Ising model on the A15 lattice, with J₁, J₂, J₃ and Y

The infinite A15 lattice has sites (0,0,0), (2,2,2) of type A and (0,2,−1), (2,−1,0), (2,1,0), (0,2,1), (−1,0,2), (1,0,2) of type B, repeated with periods (4,0,0), (0,4,0) and (0,0,4), with metric R² = x² + y² + z². Each site has a spin σ = ±1, and H = Σ J σᵢσⱼ + Σ Y σᵢσⱼσₖσₗ, counting each pair once, with couplings labelled by symmetry class. Y acts on every image of the tetrahedron (2,−1,0), (0,0,0), (2,1,0), (1,0,2) (3 per site).

class | R² | example | pairs per site
1 | 4 | (2,−1,0) to (2,1,0), B–B | 3/4
2 | 5 | (0,0,0) to (2,1,0), A–B | 3
3 | 6 | (2,1,0) to (0,2,1), B–B | 3

Bound the ground-state energy per site, E₀, for (J₁, J₂, J₃, Y) = (10, −2, 3, −1), (12, 11, 5, −2) and (4, −2, −1, 1).

With spatial averages C = ⟨σᵢσⱼ⟩ and U = ⟨σᵢσⱼσₖσₗ⟩, the energy per site is E = (3/4)J₁C₁ + 3J₂C₂ + 3J₃C₃ + 3YU. An inequality that holds in every state of a small cluster can be averaged over all the cluster's symmetry images. That makes it a linear constraint on these moments in any configuration, periodic or not. Below, a, b, c, … are the values on a cluster's sites, in order, and brackets give the classes of their pairs. Each step adds a constraint that the last optimum violates, and minimizes E again. The steps were picked from a wider search, with the final certificate known.

For (10, −2, 3, −1), E = (15/2)C₁ − 6C₂ + 9C₃ − 3U. Term by term, E ≥ −51/2 at the moments (C₁, C₂, C₃, U) = (−1, 1, −1, 1).
On the triangle a (2,−1,0), b (2,1,0), c (1,0,2) [ab in class 1; ac, bc in 3], ⟨(a+b+c)²⟩ = 3 + 2C₁ + 4C₃ ≥ 1, as the sum is odd, so L₁ = 1 + C₁ + 2C₃ ≥ 0. It was −2 at the last optimum; now linear programming gives E ≥ −33/2 at (−1, 1, 0, 1).
On the triangle a (2,−1,0), b (0,0,0), c (2,1,0) [ac in 1; ab, bc in 2], (a−b+c)² ≥ 1 gives L₂ = 1 + C₁ − 2C₂ ≥ 0. It was −2; now E ≥ −21/2 at (−1, 0, 0, 1).
On the tetrahedron a (2,−1,0), b (0,0,0), c (2,1,0), d (1,0,2) [ac in 1; ab, bc, bd in 2; ad, cd in 3; abcd in U], ⟨(1−a)(1+b)(1−c)(1−d) + (1+a)(1−b)(1+c)(1+d)⟩ = 2 + 2C₁ − 6C₂ + 4C₃ − 2U, so L₃ = 1 + C₁ − 3C₂ + 2C₃ − U ≥ 0. It was −1; now E ≥ −17/2 at (−1, −1/3, 0, 1).
On the sites of L₂, (a+b+c)² ≥ 1 gives L₄ = 1 + C₁ + 2C₂ ≥ 0. It was −2/3; now E ≥ −15/2 at (−1, 0, 0, 0).
The certificate is E + 15/2 = (3/2)L₁ + 3L₃ + (3/2)L₄ + (3/2)(1 + C₁), in which no term is negative. From above, a search of periodic cells suggests σ = −1 only where x − y − z ≡ 1, 2 mod 4 (8-site cell). Per cell 6 of 6, 12 of 24 and 12 of 24 pairs are antiparallel, which matches the optimum, so E₀ = −15/2.
Relative to the ordering energy (a uniformly random configuration’s energy minus this one’s), 15/2, the gap went 240%, 120%, 40%, 13%, 0, and dropping one constraint reopens it to 24% (L₁), 40% (L₃) or 13% (L₄). In this structure (0,0,0) and (2,2,2) and their periodic copies can each change at no cost, and no two share a term, so the residual entropy is at least (1/4) ln 2 per site.

For (12, 11, 5, −2), E = 9C₁ + 33C₂ + 15C₃ − 6U. With L₁ to L₄, E ≥ −45 at (1, −1, −1, 1).
On (0,0,0), (2,1,0), (0,2,1) [ab, ac in 2; bc in 3], (a+b+c)² ≥ 1 gives L₅ = 1 + 2C₂ + C₃ ≥ 0. It was −2; now E ≥ −25 at (−1/3, −1/3, −1/3, 1).
On a (2,−1,0), b (0,0,0), c (2,1,0), d (0,2,1), e (−1,0,2), f (1,0,2), add these lines, whose means follow the arrows:
  ac → C₁
  bc + bd → 2C₂
  2cd + cf + df → 4C₃
  ad − ae → 0, in a further class 6, with R² = 14
  −(abcf + bdef) → −2U
Over 2⁶ states the least sum is −3, so L₆ = 3 + C₁ + 2C₂ + 4C₃ − 2U ≥ 0. It was −4/3; now E ≥ −45/2 at (0, −1/2, 0, 1).
On the sites of L₃, ⟨(1−a)(1−b)(1−c)(1+d) + (1+a)(1+b)(1+c)(1−d)⟩ = 2 + 2C₁ + 2C₂ − 4C₃ − 2U, so L₇ = 1 + C₁ + C₂ − 2C₃ − U ≥ 0. It was −1/2; now E ≥ −153/7 at (−1/7, −3/7, −1/7, 5/7).
On a (2,−1,0), b (0,0,0), c (2,1,0), d (0,2,1), e (1,0,2), f (3,0,2), g (2,2,2), add:
  ac + ef → 2C₁
  2(bd + dg) + ab + bc + be + cg + eg + fg → 10C₂
  2(af + cd + de) + ae + cf → 8C₃
  −(abce + cefg) → −2U
Over 2⁷ states the least sum is −6, so L₈ = 3 + C₁ + 5C₂ + 4C₃ − U ≥ 0. It was −4/7; now E ≥ −39/2 at (0, −1/2, 0, 1/2).
The certificate is E + 39/2 = 3L₄ + (9/4)L₅ + (15/8)L₇ + (33/8)L₈. Take σ = +1 only at (−1,0,−2), (2,2,−2), (2,−1,0), (0,0,0), (4,0,0), (0,4,0), (0,2,1), (2,−2,2), (5,0,2), (−2,2,2), (2,2,2), (0,−2,3), (0,0,4), (2,1,4), with periods (4,4,4), (4,−4,4), (−4,4,4) (32-site cell). Per cell 12 of 24, 72 of 96 and 48 of 96 pairs are antiparallel, which matches the optimum, so E₀ = −39/2.
Relative to the ordering energy, 39/2, the gap went 131%, 28%, 15%, 12%, 0, and dropping one constraint reopens it to 15% (L₄), 7.7% (L₅), 7.7% (L₇) or 12% (L₈). For general couplings the multipliers are (3J₁ + 12Y)/4 on L₄, (18J₂ + 6Y − 9J₁ − 12J₃)/8 on L₅, (6J₂ − 3J₁ − 12J₃ − 30Y)/16 on L₇ and (3J₁ − 6J₂ + 12J₃ − 18Y)/16 on L₈. Varying J₃ alone, the proof holds for −1/2 ≤ J₃ ≤ 13/2. Below −1/2 the structure is beaten by σ = +1 on type A and σ = −1 on type B, with moments (1, −1, 1, −1).

For (4, −2, −1, 1), E = 3C₁ − 6C₂ − 3C₃ + 3U. With L₁ to L₈, E ≥ −9 at (−1/3, 1/3, 1, −1).
On the sites of L₃, ⟨(1−a)(1+b)(1−c)(1+d) + (1+a)(1−b)(1+c)(1−d)⟩ = 2 + 2C₁ − 2C₂ − 4C₃ + 2U, so L₉ = 1 + C₁ − C₂ − 2C₃ + U ≥ 0. It was −8/3; now E ≥ −6 at (1, 1, 0, −1).
On the sites of L₅, (b+c−a)² ≥ 1 gives L₁₀ = 1 − 2C₂ + C₃ ≥ 0. It was −1; now E ≥ −5 at (−1/3, 1/3, −1/3, −1).
On the sites of L₆, add:
  ac → C₁
  −(bc + bd) → −2C₂
  2cd + cf + df → 4C₃
  ad − ae → 0, in class 6
  abcf + bdef → 2U
Over 2⁶ states the least sum is −3, so L₁₁ = 3 + C₁ − 2C₂ + 4C₃ + 2U ≥ 0. It was −4/3; now E ≥ −33/7 at (−1/7, 3/7, −1/7, −5/7).
On the sites of L₈, add:
  ac + ef → 2C₁
  −(ab + bc + be + cg + eg + fg) − 2(bd + dg) → −10C₂
  2(af + cd + de) + ae + cf → 8C₃
  abce + cefg → 2U
Over 2⁷ states the least sum is −6, so L₁₂ = 3 + C₁ − 5C₂ + 4C₃ + U ≥ 0. It was −4/7; now E ≥ −9/2 at (0, 1/2, 0, −1/2).
The certificate is E + 9/2 = (21/8)L₉ + (3/4)L₁₀ + (3/8)L₁₂. Take σ = +1 only at (1,0,−2), (−2,−1,0), (2,5,0), (0,2,1), (3,0,2), (0,−2,3), with periods (4,4,4), (4,−4,4), (−4,4,4) (32-site cell). Per cell 12 of 24, 24 of 96 and 48 of 96 pairs are antiparallel, which matches the optimum, so E₀ = −9/2.
Relative to the ordering energy, 9/2, the gap went 100%, 33%, 11%, 4.8%, 0, and dropping one constraint reopens it to 100% (L₉), 11% (L₁₀) or 4.8% (L₁₂). For general couplings the multipliers are (3J₁ − 12Y)/4 on L₂, (30Y − 3J₁ − 6J₂ − 12J₃)/16 on L₉, (−9J₁ − 18J₂ − 12J₃ − 6Y)/8 on L₁₀ and (3J₁ + 6J₂ + 12J₃ + 18Y)/16 on L₁₂. Varying J₃ alone, the proof holds for −3/2 ≤ J₃ ≤ −1/2. Below −3/2 the structure is beaten by σ = +1 everywhere, with moments (1, 1, 1, 1).

The searches whose results were kept took 2 s.